Ground-state bootstrap of a loop of four Josephson junctions

Superconducting islands 1, 2 and 3 and the ground, 0, are joined by the junctions 1–0, 1–2, 2–3 (flux phase π/2) and 3–0. A junction of the default area, 1, has capacitance C and Josephson energy 1, in units of e²/2C. A further capacitance C joins each of 1–2 and 2–3. H = 4nᵀc⁻¹n + V, where c is the capacitance matrix in units of C, nⱼ = −i ∂/∂φⱼ counts Cooper pairs, with no cut-off, and
  V = −cos φ₁ − cos φ₃ − cos(φ₁ − φ₂) + sin(φ₂ − φ₃).
Bound the ground energy E₀ on both sides.

Bounds, including derived ones, are rounded outwards (lower ones down, upper ones up). Gaps and growth factors come from the printed numbers.

Here c = [3, −2, 0; −2, 4, −2; 0, −2, 3], so the charging energy is (8n₁² + 12n₁n₂ + 8n₁n₃ + 9n₂² + 12n₂n₃ + 8n₃²)/3. For an angle θ, write i[H, θ] = 2κm with [θ, m] = i, and V′ = i[m, V]. The stationarity of m sin tθ is the recursion 2κt⟨m cos tθ m⟩ = ⟨V′ sin tθ⟩ − ½κt³⟨cos tθ⟩. For instance, at t = 1:
  θ = φ₁: κ = 8/3, m = n₁ + 0.75n₂ + 0.5n₃, V′ = sin φ₁ + 0.5 sin φ₃ + 0.25 sin(φ₁ − φ₂) + 0.25 cos(φ₂ − φ₃)
    ⟨m cos θ m⟩ = (12 − 32⟨cos φ₁⟩ + 3⟨cos φ₂⟩ − 12⟨cos 2φ₁⟩ − 6⟨cos(φ₁ + φ₃)⟩ + 6⟨cos(φ₁ − φ₃)⟩ − 3⟨cos(2φ₁ − φ₂)⟩ + 3⟨sin(φ₁ + φ₂ − φ₃)⟩ + 3⟨sin(φ₁ − φ₂ + φ₃)⟩)/128
  θ = φ₁ − φ₂: κ = 5/3, m = 0.4n₁ − 0.6n₂ − 0.4n₃, V′ = 0.4 sin φ₁ − 0.4 sin φ₃ + sin(φ₁ − φ₂) − 0.2 cos(φ₂ − φ₃)
    ⟨m cos θ m⟩ = 0.15 + 0.06⟨cos φ₂⟩ − 0.03⟨sin(φ₁ − φ₃)⟩ − 0.25⟨cos(φ₁ − φ₂)⟩ − 0.06⟨cos(2φ₁ − φ₂)⟩ + 0.06⟨cos(φ₁ − φ₂ + φ₃)⟩ − 0.06⟨cos(φ₁ − φ₂ − φ₃)⟩ − 0.15⟨cos(2φ₁ − 2φ₂)⟩ − 0.03⟨sin(φ₁ − 2φ₂ + φ₃)⟩

For a real periodic F, H is the local energy ε = (H exp F)/exp F plus a positive form in the operators ∂ⱼ − ∂ⱼF. Take
  F = 0.27 cos φ₁ + 0.27 cos φ₃ + 0.41 cos(φ₁ − φ₂) − 0.41 sin(φ₂ − φ₃)
  ∂₁F = −0.27 sin φ₁ − 0.41 sin(φ₁ − φ₂)
  ∂₂F = 0.41 sin(φ₁ − φ₂) − 0.41 cos(φ₂ − φ₃)
  ∂₃F = −0.27 sin φ₃ + 0.41 cos(φ₂ − φ₃)
  ε = (−28474 − 16800 cos φ₁ − 4428 cos φ₂ + 4428 sin φ₂ − 16800 cos φ₃ + 5832 cos 2φ₁ + 5832 cos(φ₁ + φ₃) − 5832 cos(φ₁ − φ₃) + 3362 sin(φ₁ − φ₃) − 19000 cos(φ₁ − φ₂) + 19000 sin(φ₂ − φ₃) + 5832 cos 2φ₃ + 4428 cos(2φ₁ − φ₂) − 4428 sin(φ₁ + φ₂ − φ₃) − 4428 cos(φ₁ − φ₂ + φ₃) − 4428 sin(φ₁ − φ₂ + φ₃) + 4428 cos(φ₁ − φ₂ − φ₃) − 4428 sin(φ₂ − 2φ₃) + 8405 cos(2φ₁ − 2φ₂) + 3362 sin(φ₁ − 2φ₂ + φ₃) − 8405 cos(2φ₂ − 2φ₃))/60000
A sum of squares proves ε ≥ −1.42, so E₀ ≥ −1.42.

At level L, an operator O combines products of up to L of V's exponentials, and of up to L − 1 with one nⱼ. Every state has ⟨O†O⟩ ≥ 0, and the ground state is stationary and has ⟨O†[H, O]⟩ ≥ 0 too. The least and greatest ⟨H⟩ that they allow bound E₀, by exactly checked semidefinite duals. The gap is from the lower bound to the best trial energy, relative to the energy gained from V, −E₀ ≈ 0.907.

L | operators | lower, from ⟨O†O⟩ alone | lower | upper | gap | seconds
1 | 12 | −1.334 | −1.128 | none | 0.24 | 0.08
2 | 62 | −0.944 | −0.9145 | 0.683 | 0.0084 | 39

Trial states give E₀ ≤ −0.400 (a product state) and E₀ ≤ −0.9069 (all |nⱼ| ≤ 9). With constraints left out at level 2:

restriction | lower | distance from the best trial energy grows by
only multiples of one term's angle | −0.943 | ×4.8
⟨O†[H, O]⟩ ≥ 0 only at level 1, stationarity kept | −0.938 | ×4.1
no new operator uses φ₃ | −0.947 | ×5.3

The constraints bound other means too. The last two columns are uncertified.

mean of | certified at level 2, with ⟨H⟩ ≤ the trial energy | an optimum of ⟨O†O⟩ ≥ 0 at level 1 | product state
cos φ₁ | [0.337, 0.407] | 0.49 | 0.37
cos(φ₁ − φ₂) | [0.454, 0.531] | 0.54 | 0.055
sin(φ₂ − φ₃) | [−0.531, −0.454] | −0.54 | −0.055
cos φ₃ | [0.337, 0.407] | 0.49 | 0.37

With a flux phase of 0 on junction 2–3 instead, level 2 and a trial state put E₀ in [−1.022, −1.009], lower by at least 0.0945. With a flux phase of π on junction 2–3 instead, level 2 and a trial state put E₀ in [−0.7838, −0.7804], higher by at least 0.123. The harmonic approximation min V + ½Σω, with min V ≈ −3.6955 and ω ≈ 1.922, 2.220, 2.719, gives −0.265, which is provably too high.